Barta and Temple with polynomials for a Coulomb-plus-quadratic potential in a ball

(a) A particle in the unit ball, with ψ = 0 on the boundary, has H = −∇² + V with V = 2r² − 2/r (ħ²/2m = 1). E₀ is its lowest energy with angular momentum ℓ = 1. Enclose E₀.
(b) As in (a), with V = 30r² − 2/r.

Bounds are rounded outwards (lower ones down, upper ones up), the second level without V is rounded down, and energy variances are rounded up. Gaps and percentages come from the rounded numbers as printed.

(a) Writing ψ = rYf(r), with Y a spherical harmonic, makes f a radial function in 5 dimensions, with ∇²f = f″ + 4f′/r and weight r⁴.

If f > 0 inside, Barta's inequality gives E₀ ≥ inf U, where U = Hf/f.

For f = (1 − r)(1 − 2r/3) = 1 − 5r/3 + 2r²/3, Hf = 14/(3r) − 10/3 − 4r/3 + 2r² − 10r³/3 + 4r⁴/3, and
  r(3 − 2r)(U − 95/6) = 14 − 87r/2 + 95r²/3 + 6r³ − 4r⁴ = (r − 1/2)²(1 − r)(2 + 4r) + (98/3)(r − 9/14)² ≥ 0
so E₀ ≥ 95/6 > 15.833.

Without V the second level of this sector is j² > 59, with j the second zero of the Bessel function of order 3/2. As for hydrogen, −(1/12)∇² − 2/r ≥ −(1/2)²/(1/12) = −3, which leaves 11/12 of the kinetic energy. As
  V + 2/r = 2r² ≥ 0
H's second level is E₁ ≥ 649/12 − 3 > 51 = ρ. If E₁ ≥ ρ, then (H − E₀)(H − ρ) ≥ 0, so a state of mean energy η < ρ and variance σ² gives Temple's bounds η − σ²/(ρ − η) ≤ E₀ ≤ η.

For f = 1 − r − r²/2 + r³/2, (H − 17)f = 2/r − 10 + 9r + 19r²/2 − 21r³/2 − r⁴ + r⁵. Averaging over the normalized measure, ⟨rⁿ⟩ = 5/(n + 5). Then
  ‖f‖² = ⟨1 − 2r + 2r³ − 3r⁴/4 − r⁵/2 + r⁶/4⟩ = 1 − 5/3 + 5/4 − 5/12 − 1/4 + 5/44 = 1/33
  (f, (H − 17)f) = ⟨2/r − 12 + 18r + 13r²/2 − 59r³/2 + 37r⁴/4 + 12r⁵ − 23r⁶/4 − r⁷ + r⁸/2⟩ = 5/2 − 12 + 15 + 65/14 − 295/16 + 185/36 + 6 − 115/44 − 5/12 + 5/26 = 901/144144
  ‖(H − 17)f‖² = ⟨4/r² − 40/r + 136 − 142r − 151r² + 377r³ − 299r⁴/4 − 475r⁵/2 + 437r⁶/4 + 40r⁷ − 20r⁸ − 2r⁹ + r¹⁰⟩ = 20/3 − 50 + 136 − 355/3 − 755/7 + 1885/8 − 1495/36 − 475/4 + 2185/44 + 50/3 − 100/13 − 5/7 + 1/3 = 5471/72072
so η = 17 + (901/144144)/(1/33) = 75157/4368 and σ² = (5471/72072)/(1/33) − (901/4368)² < 2.47. Thus E₀ ≥ 75157/4368 − 2.47/(51 − 75157/4368) > 17.133.

So 17.133 ≤ E₀ ≤ 17.207, a gap of 0.36% of the kinetic energy (20.3). Numerically (uncertified) E₀ ≈ 17.1698. On the same scale the lower bounds 15.833 and 17.133 miss it by 6.6% and 0.18%, and the upper by 0.18%.

(b) For f = (1 − r)(1 − 2r/3) = 1 − 5r/3 + 2r²/3, Hf = 14/(3r) − 10/3 − 4r/3 + 30r² − 50r³ + 20r⁴, and
  r(3 − 2r)(U − 112/5) = 14 − 316r/5 + 224r²/5 + 90r³ − 60r⁴ = (r − 2/5)²[(1 − r)(18 + 60r) + 69] + (r − 4/25)² + 34/625 ≥ 0
so E₀ ≥ 112/5 = 22.4.

For f = (1 − r)(1 − 6r/5 + 2r²/5) = 1 − 11r/5 + 8r²/5 − 2r³/5, Hf = 34/(5r) − 58/5 + 4r + 154r²/5 − 66r³ + 48r⁴ − 12r⁵, and
  r(5 − 6r + 2r²)(U − 97/4) = 34 − 581r/4 + 283r²/2 + 203r³/2 − 180r⁴ + 60r⁵ = (r − 1/2)²[60r(r − 1)² + (2127/16 − 187r/2)] + (81/16)(r − 7/18)² ≥ 0
so E₀ ≥ 97/4 = 24.25.

As for hydrogen, −(1/12)∇² − 2/r ≥ −(1/2)²/(1/12) = −3, which leaves 11/12 of the kinetic energy. As
  V + 2/r = 30r² ≥ 0
H's second level is E₁ ≥ 649/12 − 3 > 51 = ρ.

For f = 1 − 5r/3 + 2r²/3, (H − 27)f = 14/(3r) − 91/3 + 131r/3 + 12r² − 50r³ + 20r⁴. Averaging over the normalized measure, ⟨rⁿ⟩ = 5/(n + 5). Then
  ‖f‖² = ⟨1 − 10r/3 + 37r²/9 − 20r³/9 + 4r⁴/9⟩ = 1 − 25/9 + 185/63 − 25/18 + 20/81 = 19/1134
  (f, (H − 27)f) = ⟨14/(3r) − 343/9 + 292r/3 − 81r² − 368r³/9 + 334r⁴/3 − 200r⁵/3 + 40r⁶/3⟩ = 35/6 − 343/9 + 730/9 − 405/7 − 230/9 + 1670/27 − 100/3 + 200/33 = −1/4158
  ‖(H − 27)f‖² = ⟨196/(9r²) − 2548/(9r) + 3983/3 − 22834r/9 + 6409r²/9 + 4268r³ − 5436r⁴ + 1640r⁵/3 + 2980r⁶ − 2000r⁷ + 400r⁸⟩ = 980/27 − 3185/9 + 3983/3 − 57085/27 + 32045/63 + 5335/2 − 3020 + 820/3 + 14900/11 − 2500/3 + 2000/13 = 19309/54054
so η = 27 + (−1/4158)/(19/1134) = 5640/209 and σ² = (19309/54054)/(19/1134) − (3/209)² < 21.4. Thus E₀ ≥ 5640/209 − 21.4/(51 − 5640/209) > 26.09.

So 26.09 ≤ E₀ ≤ 26.99, a gap of 4.2% of the kinetic energy (21.3). Numerically (uncertified) E₀ ≈ 26.608. On the same scale the lower bounds 22.40, 24.25 and 26.09 miss it by 20%, 11% and 2.4%, and the upper by 1.8%.